A Delsarte–Yudin test of the axes through the tensor product of simplices with 4 and 6 vertices as a ground state of 1/r⁴ on ℝP¹⁴

N = 24 undirected axes in ℝ¹⁵ act as classical particles. Two at an angle θ have the distance r = sin θ. The energy E sums 1/r⁴ over all 276 pairs, and E₀ is its minimum. The candidate is the axes through the tensor products of unit vectors to the vertices of regular simplices of 4 and 6 points.

Bounds are rounded outwards (lower ones down, upper ones up). Unlike other decimals, differences from a bound (also as percentages) use its printed value, and shares of the slack are rounded so that they add up.

Inner products multiply. Changing a factor contributes −1/3 and −1/5 respectively, in 3 and 5 ways. For axes these inner products are squared.

With t = cos²θ, a pair has f(t) = 1/(1 − t)². The zonal polynomials of ℝP¹⁴ are P₁ = (15t − 1)/14, P₂ = (323t² − 102t + 3)/224, P₃ = (3059t³ − 1995t² + 285t − 5)/1344, P₄ = (3105t⁴ − 3220t³ + 966t² − 84t + 1)/768, P₅ = (310155t⁵ − 450225t⁴ + 217350t³ − 40250t² + 2415t − 21)/39424, … Decimals are calculated from unrounded values, and then rounded.
t | partners n | f | P₁ | P₂ | P₃ | P₄ | P₅
1/225 | 15 | 50625/50176 | −1/15 | 577/50625 | −0.0028069 | 0.00084045 | −0.00028010
1/25 | 5 | 625/576 | −1/35 | −11/4375 | 277/109375 | −103/78125 | 0.00060850
1/9 | 3 | 81/64 | 1/21 | −11/567 | 71/15309 | −1/2187 | −569/1515591
So E/N = ½ Σ n f = 10998983/903168. The candidate's structure factors S_k = 1 + Σ n P_k are S₁ = 0, S₂ = 2888/2625, S₃ = 747584/759375, S₄ = 1.0046, S₅ = 0.99771, so it's a 1-design. Any configuration's S_k are sums of squares, and for h = Σ c_k P_k,
2E/N = 24c₀ − h(1) + Σ n (f − h) + Σ_(k≥1) c_k S_k.
A bound needs h ≤ f and c₁, c₂, … ≥ 0.

Interpolating f at its own 1/225, 1/225, 1/25, 1/25, 1/9, 1/9 gives Newton coefficients 50625/50176, 2.026905, 3.206139, 4.480123, 6.425718, 8.787711, and h = 1.189424 + 3.541864 P₁ + 6.315595 P₂ + 6.998056 P₃ + 4.309836 P₄ + 1.117012 P₅. It proves E₀/N ≥ 2.537, and misses the candidate by (c₂S₂ + c₃S₃ + c₄S₄ + c₅S₅)/2 ≈ 9.64.

With S₁ = 0 the 23 partners have the mean t = 3/115, so Jensen's inequality suggests a tangent nearby. At t = 1/30, f = 900/841 and f′ = 54000/24389, so the tangent is h = 27900/24389 + (50400/24389) P₁. The slack f − h = (900/24389)(t − 1/30)²(89 − 60t)/(1 − t)² is nonnegative on [0, 1). Hence E₀/N ≥ (24c₀ − h(1))/2 = (24 × 27900/24389 − 2700/841)/2, and
12.1222 ≤ E₀/N ≤ 12.1783.

These bounds differ by 0.0561, which is 3.7% of the 1.53 saved over random positions. Of the slack, 36.9% comes from t = 1/225, 0.7% from t = 1/25 and 62.4% from t = 1/9. The candidate is not a ground state: numerical descent reaches a verified E/N ≤ 12.1256, which is below the candidate's E/N by 0.0526, or 94% of the gap. So 12.1222 ≤ E₀/N ≤ 12.1256.